Which operators carry a lower bound: 5 electrons in 5 orbitals of C₃⁻ as a chain with spacing 1.35 Å and an angle of 160°

C₃⁻, as a chain with spacing 1.35 Å and an angle of 160°. It lies in the yz plane. We keep 5 electrons in 5 localized ROHF/6-31G orbitals of the doublet, and freeze the other 14. Filled in the mean field: 1 = σ(C2–C3), 2 = π(C1–C2–C3). Half filled: 3 = πx*(C1–C3). Empty: 4 = π*(C2–C3), 5 = σ*(C2–C3).

Let a_p and b_p remove an up and a down electron from orbital p, and E_pq = a_p†a_q + b_p†b_q. Then H = Σ h_pq E_pq + ½ Σ (pq|rs) (E_pq E_rs − δ_qr E_ps) is defined by these rounded integrals, with h_pq = h_qp and (pq|rs) = (qp|rs) = (rs|pq). Any others are set to zero. That can drop small repulsion integrals, apart from their mean field, which we add to h. With that and the rounding, this H is only a model of the active space. Energies are in millihartree.
h11 = −2629, h22 = −1768, h33 = −1390, h44 = −1539, h55 = −1322, h12 = −26, h14 = 3, h15 = −78, h24 = −30, h25 = −15, h45 = −11
(11|11) = 740, (11|22) = 453, (11|33) = 365, (11|44) = 508, (11|55) = 679, (22|22) = 429, (22|33) = 318, (22|44) = 379, (22|55) = 441, (33|33) = 368, (33|44) = 351, (33|55) = 370, (44|44) = 543, (44|55) = 527, (55|55) = 677
(12|12) = 48, (13|13) = 21, (14|14) = 27, (15|15) = 145, (23|23) = 6, (24|24) = 86, (25|25) = 22, (34|34) = 12, (35|35) = 15, (45|45) = 40
(11|12) = 3, (11|14) = −2, (11|15) = 10, (11|24) = −11, (11|25) = 8, (11|45) = 3, (22|12) = 10, (22|14) = 3, (22|15) = 51, (22|24) = 54, (22|25) = 4, (22|45) = 3, (33|12) = −6, (33|15) = −28, (33|24) = −13, (44|12) = 3, (44|15) = −64, (44|24) = −70, (44|25) = 5, (44|45) = 4, (55|12) = 3, (55|14) = −2, (55|15) = −5, (55|24) = −18, (55|25) = 7, (55|45) = 3
(12|14) = −9, (12|15) = 5, (12|24) = 7, (12|25) = 13, (12|45) = 36, (13|35) = −15, (14|24) = 2, (14|25) = 18, (14|45) = −20, (15|24) = 81, (23|34) = −5

E₀ is the lowest energy of this finite-basis H for 5 electrons with total spin 1/2. ⟨H⟩ is linear in the moments γ_pq = ⟨E_pq⟩ and Γ(pq|rs) = ⟨E_pq E_rs⟩ − δ_qr γ_ps, the spin-free one- and two-electron reduced density matrices (RDMs). As H is real, we can take the state to be real, with γ_pq = γ_qp and Γ(pq|rs) = Γ(rs|pq) = Γ(qp|sr). Minimizing ⟨H⟩ over all values of the moments that meet a chosen set of necessary conditions is a semidefinite program, and gives a lower bound (the variational 2-RDM method, or bootstrap).

Our operators are the excitations E_pq, the triplet excitations M_pq = √6 b_p†a_q, the singlet pairs S_pq = b_q a_p + b_p a_q, the triplet pairs T_pq = √6 a_q a_p, the hole pairs S† and T†, and c_p = √2 a_p and c†. The square roots only clear fractions. Averaging a state over all directions of its spin leaves γ and Γ unchanged, so we always do so, for trial states too. Then γ and Γ determine the averages of our operators' products. Normal ordering gives
⟨E_pq†E_rs⟩ = δ_pr γ_qs + Γ(qp|rs)
⟨M_pq†M_rs⟩ = 3δ_pr γ_qs − Γ(qp|rs) − 2Γ(qs|rp)
⟨S_pq†S_rs⟩ = Γ(pr|qs) + Γ(ps|qr)
For holes, add 2δ_pq w_rs + 2δ_rs w_pq − δ_ps w_rq − δ_rq w_ps to each Γ(pq|rs), where w = δ − γ.

The N-representability conditions that we impose are:
- Sum rules, two for the number of electrons and one for the total spin: R = Σ γ_pp − 5, R_pq = Σ_r Γ(pq|rr) − 4γ_pq and V = Σ Γ(pq|qp) + 4 are zero.
- Box bounds: 0 ≤ γ_pp ≤ 2, 0 ≤ Γ(pp|qq) ≤ 4, and any other γ is within ±1 and Γ within ±2.
- ⟨A†A⟩ ≥ 0 for each single operator A above.
- The square O†O has ⟨O†O⟩ ≥ 0 for every real combination O of the operators in a chosen basis, so that their moment matrix ⟨A†B⟩ is positive semidefinite. It has a block for each type of operator, and the constant 1 counts as type E. Complete blocks give the P (S, T), Q (S†, T†) and G (E, M) conditions.

This H is small enough to diagonalize, so we do that first. To make a trial state, we take the main kets of the exact lowest state, and optimize and round their amplitudes. This trial state, which we don't normalize, gives an upper bound. In its kets, pq creates the singlet pair a_p†b_q† + a_q†b_p†, pp creates a_p†b_p†, and a lone p creates a_p†.
ψ = 200|11 22 3⟩ − 20|11 44 3⟩ − 11|11 24 3⟩ − 11|22 55 3⟩ − 6|15 24 3⟩ − 4|11 34 2⟩ + 3|12 45 3⟩ − 3|22 44 3⟩ − 2|15 44 3⟩ − 2|22 35 1⟩ + 2|44 55 3⟩
Its energy is U ≈ −5988.627, and its correlation energy, counted from its first ket, is 29. The orbitals hold 1.99, 1.97, 1.00, 0.03 and 0.01 electrons. By the gap we mean U minus the lower bound, and by a gain or loss a rise or fall of the lower bound. We also use E₀ to judge our progress and decide when to stop.

We start with all 111 operators in the basis. The bound is then −5991.043, and the gap is 2.416. Adding the T1 and T2 conditions as well, ⟨O†O + OO†⟩ ≥ 0 for every cubic O, would leave 0.520. The question is which of our operators the bound needs, if we let the gap grow to a limit of about 11. Choices are made before rounding, and ties or very near ties are broken arbitrarily. Gains, losses and computed bounds follow from the rounded gaps, so a very small gain or loss shows as zero. Moments, matrix entries, weights and other diagnostics are each rounded from unrounded values, so they can disagree in the last digits, or show as zero when small. Numbers are computed in floating point unless they are called proved. Proved bounds are rounded outwards, and the windows between them come from the printed numbers, as do percentages. By the minimizer we mean the optimal moments, taken near their analytic centre if they aren't unique.

Leaving aside the smallest blocks:
block | operators | gap without it | gap with no other block
E | 26 | 58.4 | 38.3
M | 25 | 7.49 | 115.4
S | 15 | 4.56 | 1418
S† | 15 | 4.69 | 1418
T | 10 | 2.687 | 4092
T† | 10 | 2.458 | 3865

The dual solution is a certificate: it writes ⟨H⟩ as the bound plus nonnegative terms, such as weighted squares. A term's slack is its value in ψ, so the slacks add up to the gap and show where the bound, or ψ, falls short. In a tight certificate, an operator's square can therefore have a large weight only if the operator nearly annihilates ψ. A certificate's split into squares isn't unique, so squares that we quote in different places can come from different splits.

These are some of the certificate's main squares:
weight | operator | slack
608 | E15 + 0.19 E24 − 0.1 E11 + 0.09 E42 + … | 0.13
225 | E55 + E11 + 0.39 E44 − 2.74 + … | 0.08
134 | M15 − 0.28 M11 + 0.28 M24 − 0.18 M55 + … | 0.71
122 | E24 − 0.13 E44 + 0.1 E42 − 0.11 + … | 0.09
38 | S44 + 0.52 S55 − 0.45 S24 − 0.2 S15 + … | 0.06
To see why E15 and E42 go together, note that E15|15 24 3⟩ = 2 E42|11 22 3⟩ and E15|12 45 3⟩ = −E42|11 22 3⟩. In ψ, |15 24 3⟩, |12 45 3⟩ and |11 22 3⟩ have amplitudes −6, 3 and 200, so they cancel in E15 + 0.075 E42. Its square averages to 0.0068 in ψ, against 0.018 for E15 alone.
The sum E11 + E55 counts the electrons in σ(C2–C3) and σ*(C2–C3) together, and that number fluctuates much less than its parts: its variance is 0.00088 in ψ, against 0.019 for E55 alone.
Since M15 takes an electron from the nearly empty σ*(C2–C3), it nearly annihilates ψ, and its square averages to only 0.020 there.

Losses from leaving out sum rules instead: the R_pp → 0.001; the other R_pq → 0.000; the spin rules → 0.001; all but R → 0.031.

We first remove the whole of blocks T†, c and c†, which leaves a gap of 2.458. We then try removing each operator in turn, and drop E23, E32, E33, E34, E43, M12, M13, M23, M31, M32, M34, M35, M43, M45, M52, M53, M54, S12, S13, S14, S25, S35, S45, S13†, S14†, S23†, S25†, S34†, S35†, S45†, T12, T13, T14, T23, T25, T34, T35 and T45, which add little. That leaves a gap of 2.506. From here we remove one operator at a time. Removing an operator is like adding an infinite ε to its diagonal entry in the moment matrix. As ε grows, the bound falls at the rate Z, the operator's diagonal entry in the certificate's Gram matrix. But Z shrinks as other operators take over, at first over the range r = −Z/(dZ/dε). So Zr is a rough guide to the loss. It is usually too low, and far too low if the others can't take over fully. One extra solve gives Z and r for every operator, from the interior-point solver's Hessian on the central path at a barrier weight of gap/200. The first time, we try every removal by solving again. After that we try the four with the least Zr, five at random, and those that lost least when last tried. We take the one that loses least, and the tables show it with a random sample of the others that we tried.

Next we remove these, with the gap after each: S23 → 2.526; S34 → 2.526.

With 51 operators left, the gap is 2.526. We try 9 removals, and show 8.
operator | Z | r | Zr | loss
E31 | 0.068 | 0.50 | 0.034 | 0.033
M11 | 59 | 0.056 | 3.3 | 1.61
M21 | 0.47 | 0.058 | 0.027 | 0.037
S15 | 6.1 | 0.0065 | 0.040 | 0.045
S33 | 6.1 | 0.0062 | 0.038 | 2.28
S12† | 1.4 | 0.016 | 0.022 | 0.039
S15† | 5.1 | 0.0055 | 0.028 | 0.022
S33† | 2.2 | 0.012 | 0.026 | 1.93
We remove S15†, which puts a singlet pair into σ(C2–C3) and σ*(C2–C3).
The new minimizer has Γ(12|54) = −0.006 (−0.002 in ψ; coefficient 72 in ⟨H⟩, counting every term with this moment) and γ44 = 0.037 (0.031 in ψ). For A = S24†, B = S15†, C = S22† and D = S11†,
⟨A†A⟩ = 2 − γ22 − γ44 + Γ(22|44) + Γ(24|42) = 0.01738
⟨A†B⟩ = Γ(12|54) + Γ(14|52) = −0.00726, ⟨B†B⟩ = 2 − γ11 − γ55 + Γ(11|55) + Γ(15|51) = 0.0101
⟨A†C⟩ = −2γ24 + 2Γ(22|24) = −0.02317, ⟨B†C⟩ = 2Γ(12|52) = 0.0022, ⟨C†C⟩ = 4 − 4γ22 + 2Γ(22|22) = 0.0456
⟨A†D⟩ = 2Γ(12|14) = −0.00193, ⟨B†D⟩ = −2γ15 + 2Γ(11|15) = 0.0015, ⟨C†D⟩ = 2Γ(12|12) = 0.0141, ⟨D†D⟩ = 4 − 4γ11 + 2Γ(11|11) = 0.0157
So O = A + 0.6B + 0.6C − 0.5D has ⟨O†O⟩ = −0.0010, against 0.012 in ψ.

With 50 operators left, the gap is 2.548. We try 10 removals, and show 8.
operator | Z | r | Zr | loss
E31 | 0.072 | 0.50 | 0.036 | 0.036
E53 | 0.059 | 0.53 | 0.031 | 0.038
E54 | 50 | 0.013 | 0.65 | 0.76
M14 | 5.2 | 0.016 | 0.083 | 0.104
M42 | 0.33 | 2.8 | 0.92 | 2.43
S33 | 7.5 | 0.0068 | 0.051 | 2.33
S12† | 1.4 | 0.016 | 0.022 | 0.038
S33† | 1.8 | 0.014 | 0.025 | 1.91
We remove E31, which moves an electron from σ(C2–C3) to πx*(C1–C3).
The new minimizer has Γ(13|35) = 0.06 (0.01 in ψ; coefficient −30 in ⟨H⟩) and Γ(35|53) = −0.013 (−0.006 in ψ; coefficient 15 in ⟨H⟩). For A = E35 and B = E31,
⟨A†A⟩ = γ55 + Γ(35|53) = 0.0014
⟨A†B⟩ = γ15 + Γ(13|35) = 0.076, ⟨B†B⟩ = γ11 + Γ(13|31) = 0.99
So O = A − 0.1B has ⟨O†O⟩ = −0.0039, against 0.012 in ψ.

With 49 operators left, the gap is 2.584. We try 8 removals.
operator | Z | r | Zr | loss
E53 | 0.059 | 0.51 | 0.030 | 0.035
M11 | 58 | 0.055 | 3.2 | 1.73
M15 | 124 | 0.063 | 7.8 | 7.71
M21 | 0.51 | 0.057 | 0.029 | 0.038
S11 | 0.13 | 1.8 | 0.23 | 0.47
S11† | 46 | 0.013 | 0.60 | 4.39
S12† | 1.5 | 0.015 | 0.023 | 0.035
S33† | 1.9 | 0.016 | 0.030 | 3.21
We remove E53, which moves an electron from πx*(C1–C3) to σ*(C2–C3).
The new minimizer has Γ(13|35) = 0.067 (0.01 in ψ; coefficient −30 in ⟨H⟩), γ33 = 0.9982, Γ(13|31) = −0.9972 and Γ(35|53) = −0.01. For O = E13 − 0.07 E53,
⟨O†O⟩ = [γ33 + Γ(13|31)] + 0.0049[γ33 + Γ(35|53)] − 0.14Γ(13|35) = 0.0010 + 0.0048 − 0.0094 = −0.0036, against 0.010 in ψ.

Next we remove these, with the gap after each: E13 → 2.637; E35 → 2.637.

With 46 operators left, the gap is 2.637. We try 8 removals.
operator | Z | r | Zr | loss
E12 | 118 | 0.010 | 1.2 | 1.96
E54 | 47 | 0.013 | 0.61 | 0.78
M21 | 0.55 | 0.056 | 0.031 | 0.038
M41 | 0.015 | 2.1 | 0.032 | 0.034
S24 | 14 | 0.010 | 0.14 | 0.283
S44 | 37 | 0.044 | 1.6 | 2.25
S12† | 1.5 | 0.014 | 0.021 | 0.029
S33† | 2.0 | 0.016 | 0.032 | 3.20
We remove S12†, which puts a singlet pair into σ(C2–C3) and π(C1–C2–C3). That makes E22 matter more: its loss rises from 2.75 to 3.96.
The new minimizer has γ24 = −0.0763 (−0.0783 in ψ; coefficient −60 in ⟨H⟩) and γ12 = 0.0016 (0.0000 in ψ; coefficient −52 in ⟨H⟩). For A = S22†, B = S24†, C = S12† and D = S44†,
⟨A†A⟩ = 4 − 4γ22 + 2Γ(22|22) = 0.04600
⟨A†B⟩ = −2γ24 + 2Γ(22|24) = −0.02352, ⟨B†B⟩ = 2 − γ22 − γ44 + Γ(22|44) + Γ(24|42) = 0.0179
⟨A†C⟩ = −2γ12 + 2Γ(12|22) = −0.00278, ⟨B†C⟩ = −γ14 + Γ(12|24) + Γ(14|22) = −0.00253, ⟨C†C⟩ = 2 − γ11 − γ22 + Γ(11|22) + Γ(12|21) = 0.0106
⟨A†D⟩ = 2Γ(24|24) = −0.3972, ⟨B†D⟩ = −2γ24 + 2Γ(24|44) = 0.1766, ⟨C†D⟩ = 2Γ(14|24) = −0.0211, ⟨D†D⟩ = 4 − 4γ44 + 2Γ(44|44) = 3.903
So O = A + 0.6B + 0.5C + 0.08D has ⟨O†O⟩ = −0.00074, against 0.0035 in ψ.

With 45 operators left, the gap is 2.666. We try 9 removals, and show 8.
operator | Z | r | Zr | loss
E24 | 132 | 0.076 | 10 | 32.7
E42 | 6.3 | 3.2 | 20 | 27.5
E55 | 245 | 0.010 | 2.5 | 13.53
M21 | 0.48 | 0.051 | 0.024 | 0.024
M41 | 0.018 | 2.2 | 0.040 | 0.050
S22 | 0.31 | 1.5 | 0.47 | 0.92
S24† | 5.1 | 0.0089 | 0.045 | 0.050
S33† | 2.0 | 0.016 | 0.032 | 3.20
We remove M21, which moves an electron from σ(C2–C3) to π(C1–C2–C3) and flips its spin. That makes E22 matter more: its loss rises from 3.96 to 74.3.
The new minimizer has Γ(12|54) = −0.007 (−0.002 in ψ; coefficient 72 in ⟨H⟩) and Γ(11|44) = 0.064 (0.055 in ψ). For A = M25, B = M14, C = M21 and D = M41,
⟨A†A⟩ = 3γ55 − 2Γ(22|55) − Γ(25|52) = 0.01724
⟨A†B⟩ = −2Γ(12|54) − Γ(14|52) = 0.01438, ⟨B†B⟩ = 3γ44 − 2Γ(11|44) − Γ(14|41) = 0.0156
⟨A†C⟩ = 3γ15 − Γ(12|25) − 2Γ(15|22) = 0.0193, ⟨B†C⟩ = −3Γ(12|14) = 0.0019, ⟨C†C⟩ = 3γ11 − 2Γ(11|22) − Γ(12|21) = 0.086
⟨A†D⟩ = −Γ(14|25) − 2Γ(15|24) = 0.277, ⟨B†D⟩ = −3Γ(14|14) = 0.167, ⟨C†D⟩ = −2Γ(11|24) − Γ(12|41) = 0.23, ⟨D†D⟩ = 3γ11 − 2Γ(11|44) − Γ(14|41) = 5.87
So O = A − 0.6B − 0.14C − 0.02D has ⟨O†O⟩ = −0.0012, against 0.0061 in ψ.

With 44 operators left, the gap is 2.690. We try 9 removals, and show 7.
operator | Z | r | Zr | loss
E11 | 253 | 0.014 | 3.5 | 37.3
M14 | 6.1 | 0.016 | 0.10 | 0.108
M22 | 13 | 0.051 | 0.66 | 1.52
M25 | 15 | 0.022 | 0.33 | 0.266
M41 | 0.022 | 2.2 | 0.048 | 0.066
M42 | 0.34 | 2.7 | 0.92 | 2.42
S24† | 5.2 | 0.0091 | 0.047 | 0.055
We remove S24†, which puts a singlet pair into π(C1–C2–C3) and π*(C2–C3).
The new minimizer has Γ(12|12) = 0.008 (0.003 in ψ; coefficient 48 in ⟨H⟩) and γ24 = −0.0758 (−0.0783 in ψ; coefficient −60 in ⟨H⟩). For A = S24†, B = S11† and C = S22†,
⟨A†A⟩ = 2 − γ22 − γ44 + Γ(22|44) + Γ(24|42) = 0.0183
⟨A†B⟩ = 2Γ(12|14) = 0.0004, ⟨B†B⟩ = 4 − 4γ11 + 2Γ(11|11) = 0.015
⟨A†C⟩ = −2γ24 + 2Γ(22|24) = −0.0251, ⟨B†C⟩ = 2Γ(12|12) = 0.0170, ⟨C†C⟩ = 4 − 4γ22 + 2Γ(22|22) = 0.043
So O = A − 0.8B + 0.8C has ⟨O†O⟩ = −0.0071, against 0.017 in ψ.

With 43 operators left, the gap is 2.745. We try 10 removals, and show 8.
operator | Z | r | Zr | loss
E21 | 35 | 0.0088 | 0.31 | 1.58
E41 | 0.18 | 1.0 | 0.18 | 0.30
E55 | 238 | 0.0088 | 2.1 | 13.53
M25 | 16 | 0.021 | 0.34 | 0.27
M41 | 0.021 | 2.2 | 0.046 | 0.056
S15 | 9.4 | 0.010 | 0.094 | 60.1
S33† | 2.0 | 0.019 | 0.038 | 3.15
S55† | 0.22 | 1.7 | 0.37 | 0.59
We remove M41, which moves an electron from σ(C2–C3) to π*(C2–C3) and flips its spin.
The new minimizer has Γ(23|35) = −0.09 (0.00 in ψ; coefficient 0 in ⟨H⟩). For A = M25, B = M33 and C = M41,
⟨A†A⟩ = 3γ55 − 2Γ(22|55) − Γ(25|52) = 0.014
⟨A†B⟩ = −2Γ(23|35) − Γ(25|33) = 0.174, ⟨B†B⟩ = 3γ33 − 3Γ(33|33) = 2.99
⟨A†C⟩ = −Γ(14|25) − 2Γ(15|24) = 0.29, ⟨B†C⟩ = −2Γ(13|34) − Γ(14|33) = 0.18, ⟨C†C⟩ = 3γ11 − 2Γ(11|44) − Γ(14|41) = 5.86
So O = A − 0.06B − 0.05C has ⟨O†O⟩ = −0.0094, against 0.012 in ψ.

With 42 operators left, the gap is 2.801. We try 12 removals, and show 5.
operator | Z | r | Zr | loss
E12 | 111 | 0.011 | 1.2 | 5.03
E15 | 578 | 0.13 | 75 | 88.7
E24 | 133 | 0.085 | 11 | 38.6
M25 | 11 | 0.023 | 0.25 | 0.26
S55 | 16 | 0.010 | 0.16 | 2.52
We remove M25, which moves an electron from σ*(C2–C3) to π(C1–C2–C3) and flips its spin. That makes the constant matter more: its loss rises from 14.81 to 23.09.
The new minimizer has Γ(11|44) = 0.070 (0.055 in ψ) and Γ(12|54) = −0.009 (−0.002 in ψ; coefficient 72 in ⟨H⟩). For A = M25 and B = M14,
⟨A†A⟩ = 3γ55 − 2Γ(22|55) − Γ(25|52) = 0
⟨A†B⟩ = −2Γ(12|54) − Γ(14|52) = 0.019, ⟨B†B⟩ = 3γ44 − 2Γ(11|44) − Γ(14|41) = 0.003
So O = A − 0.9B has ⟨O†O⟩ = −0.032, against 0.018 in ψ.

With 41 operators left, the gap is 3.06. We try 10 removals, and show 7.
operator | Z | r | Zr | loss
E15 | 572 | 0.12 | 69 | 90.5
E41 | 0.20 | 1.0 | 0.20 | 0.34
E54 | 41 | 0.014 | 0.57 | 0.69
M14 | 2.5 | 0.013 | 0.033 | 0.09
S15 | 12 | 0.0089 | 0.11 | 60.0
S55 | 17 | 0.0084 | 0.14 | 2.51
T15 | 95 | 0.0059 | 0.56 | 0.34
We remove M14, which moves an electron from π*(C2–C3) to σ(C2–C3) and flips its spin.
The new minimizer has Γ(12|44) = 0.013 (0.000 in ψ; coefficient 6 in ⟨H⟩) and Γ(11|44) = 0.072 (0.055 in ψ). For A = M14, B = M24 and C = M42,
⟨A†A⟩ = 3γ44 − 2Γ(11|44) − Γ(14|41) = 0.001
⟨A†B⟩ = −2Γ(12|44) − Γ(14|42) = −0.030, ⟨B†B⟩ = 3γ44 − 2Γ(22|44) − Γ(24|42) = 0.071
⟨A†C⟩ = −3Γ(14|24) = 0.06, ⟨B†C⟩ = −3Γ(24|24) = 0.60, ⟨C†C⟩ = 3γ22 − 2Γ(22|44) − Γ(24|42) = 5.86
So O = A + 0.9B − 0.1C has ⟨O†O⟩ = −0.057, against 0.018 in ψ.

Next we remove these, with the gap after each: T15 → 3.51; T24 → 3.51.

With 38 operators left, the gap is 3.51. We try 12 removals, and show 5.
operator | Z | r | Zr | loss
E51 | 3.7 | 1.6 | 5.9 | 12.04
S33 | 7.6 | 0.025 | 0.19 | 82.8
S55 | 15 | 0.0076 | 0.11 | 2.12
S11† | 22 | 0.0089 | 0.20 | 4.01
S55† | 0.14 | 1.4 | 0.20 | 0.29
We remove S55†, which puts a singlet pair into σ*(C2–C3).
The new minimizer has Γ(25|25) = −0.08 (0.00 in ψ; coefficient 22 in ⟨H⟩) and Γ(14|14) = −0.08 (−0.03 in ψ; coefficient 27 in ⟨H⟩). For A = S22†, B = S11†, C = S44† and D = S55†,
⟨A†A⟩ = 4 − 4γ22 + 2Γ(22|22) = 0.041
⟨A†B⟩ = 2Γ(12|12) = 0.0132, ⟨B†B⟩ = 4 − 4γ11 + 2Γ(11|11) = 0.017
⟨A†C⟩ = 2Γ(24|24) = −0.396, ⟨B†C⟩ = 2Γ(14|14) = −0.153, ⟨C†C⟩ = 4 − 4γ44 + 2Γ(44|44) = 3.91
⟨A†D⟩ = 2Γ(25|25) = −0.157, ⟨B†D⟩ = 2Γ(15|15) = −0.226, ⟨C†D⟩ = 2Γ(45|45) = 0.02, ⟨D†D⟩ = 4 − 4γ55 + 2Γ(55|55) = 3.96
So O = A + 0.9B + 0.1C + 0.1D has ⟨O†O⟩ = −0.021, against 0.012 in ψ.

Next we remove these, with the gap after each: S44† → 3.97; S22† → 4.25.

With 35 operators left, the gap is 4.25. We try 11 removals, and show 9.
operator | Z | r | Zr | loss
E42 | 6.4 | 3.4 | 22 | 42.8
E54 | 21 | 0.014 | 0.29 | 0.60
E55 | 276 | 0.025 | 6.9 | 87.7
S11 | 0.33 | 2.2 | 0.73 | 1.40
S15 | 11 | 0.011 | 0.12 | 60.0
S22 | 0.68 | 1.9 | 1.3 | 13.54
S24 | 12 | 0.017 | 0.20 | 20.33
S11† | 3.6 | 0.038 | 0.14 | 3.43
S33† | 10 | 0.022 | 0.22 | 3.43
We remove E54, which moves an electron from π*(C2–C3) to σ*(C2–C3). That makes the constant matter more: its loss rises from 28.0 to 44.5.
The new minimizer has γ22 = 1.959 (1.969 in ψ) and Γ(45|45) = 0.015 (0.002 in ψ; coefficient 40 in ⟨H⟩). For A = E12, B = E54 and C = E45,
⟨A†A⟩ = γ22 + Γ(12|21) = 0.009
⟨A†B⟩ = Γ(12|45) = −0.0218, ⟨B†B⟩ = γ44 + Γ(45|54) = 0.034
⟨A†C⟩ = Γ(12|54) = −0.002, ⟨B†C⟩ = Γ(45|45) = 0.015, ⟨C†C⟩ = γ55 + Γ(45|54) = 0.015
So O = A + 0.7B − 0.4C has ⟨O†O⟩ = −0.0093, against 0.0065 in ψ.

With 34 operators left, the gap is 4.85. We try 13 removals, and show 8.
operator | Z | r | Zr | loss
E24 | 128 | 0.19 | 24 | 51.3
E41 | 0.63 | 1.7 | 1.1 | 1.79
E52 | 0.23 | 1.3 | 0.30 | 0.59
M15 | 130 | 0.10 | 13 | 67.0
M22 | 4.4 | 0.18 | 0.79 | 1.43
S11 | 0.34 | 2.1 | 0.71 | 1.30
S24 | 8.5 | 0.021 | 0.18 | 20.17
S33† | 11 | 0.018 | 0.20 | 4.14
We remove E52, which moves an electron from π(C1–C2–C3) to σ*(C2–C3).

With 33 operators left, the gap is 5.44. We try 12 removals, and show 8.
operator | Z | r | Zr | loss
E21 | 76 | 0.11 | 8.4 | 91.6
E51 | 3.8 | 1.8 | 6.8 | 13.41
E55 | 239 | 0.029 | 6.9 | 87.4
M22 | 4.1 | 0.14 | 0.57 | 1.09
S11 | 0.44 | 2.3 | 1.0 | 1.81
S15 | 7.2 | 0.024 | 0.17 | 60.1
S33 | 13 | 0.12 | 1.6 | 145.7
S11† | 3.7 | 0.038 | 0.14 | 3.96
We remove M22, which flips the spin in π(C1–C2–C3).

With 32 operators left, the gap is 6.53. We try 14 removals, and show 9.
operator | Z | r | Zr | loss
E41 | 0.67 | 1.7 | 1.1 | 1.81
E45 | 177 | 0.040 | 7.1 | 23.23
M44 | 21 | 0.067 | 1.4 | 5.78
M51 | 0.50 | 4.4 | 2.2 | 3.91
S11 | 0.47 | 2.3 | 1.1 | 1.96
S15 | 6.4 | 0.024 | 0.15 | 60.0
S24 | 5.9 | 0.019 | 0.11 | 20.04
S44 | 50 | 0.060 | 3.0 | 107.3
S11† | 4.7 | 0.039 | 0.18 | 3.34
We remove E41, which moves an electron from σ(C2–C3) to π*(C2–C3).

With 31 operators left, the gap is 8.34. We try 10 removals, and show 6.
operator | Z | r | Zr | loss
M11 | 52 | 0.040 | 2.1 | 1.84
M42 | 0.50 | 2.2 | 1.1 | 8.70
M51 | 0.54 | 4.2 | 2.3 | 4.00
S11 | 0.90 | 4.9 | 4.4 | 52.2
S11† | 5.9 | 0.039 | 0.23 | 3.08
S33† | 5.3 | 0.052 | 0.28 | 3.08
We remove M11, which flips the spin in σ(C2–C3).

Every removal that we try now would take the gap past our limit, so we stop. A check of all the removals shows that the cheapest, of M55, would raise it to 11.25. We end with these 30 operators, for which the bound is −5998.81 and the gap is 10.18:
Block E: all but E13, E23, E31, E32, E33, E34, E35, E41, E43, E52, E53 and E54
Block M: M15, M24, M33, M42, M44, M51, M55
Block S: S11, S15, S22, S24, S33, S44, S55
Block S†: S11†, S33†

Losses don't add. Two operators that can stand in for each other lose more together than the sum, and two that need each other lose less. We try a random 40 of the 249 pairs that share an orbital or a block. These are the three that lose most relative to the sum, the two that lose least, and three more at random:
A | B | without A | without B | without both
1 | E25 | 218.4 | 97.3 | 287.1
E15 | E24 | 174.3 | 78.6 | 503
E21 | S11† | 142.8 | 3.07 | 144.1
E24 | M24 | 78.6 | 23.6 | 337
E25 | E45 | 97.3 | 21.4 | 189.8
E25 | E51 | 97.3 | 12.18 | 108.6
E44 | M42 | 204.9 | 9.02 | 214.1
S33 | S55 | 145.8 | 152.1 | 267.8

The sum-of-squares certificate for the conditions that we chose, rounded to rational numbers and verified in exact arithmetic, proves E₀ ≥ −5998.81. These are some of its main squares:
weight | operator | slack
524 | E15 + 0.21 E24 + 0.12 E22 − 0.35 + … | 0.6
173 | E45 + 0.58 E21 + 0.18 E12 + 0.11 E25 + … | 0.6
151 | E11 + 0.81 E55 + 0.24 E44 − 2.16 + … | 0.4
140 | M15 + 0.23 M24 + 0.09 M55 + 0.08 M44 + … | 0.9
84 | E24 + 0.52 E22 + 0.24 E44 − 0.91 + … | 0.4
70 | S44 − 0.19 S24 + 0.14 S55 + 0.11 S22 + … | 1.5
Since E15 takes an electron from the nearly empty σ*(C2–C3), it nearly annihilates ψ, and its square averages to only 0.018 there.

With the trial state, we have proved −5998.81 ≤ E₀ ≤ −5988.62, a window of 10.19, or 35% of ψ's correlation energy. Our earlier diagonalization gave E₀ ≈ −5988.95, so the lower bound is off by 9.86 and the upper by 0.33.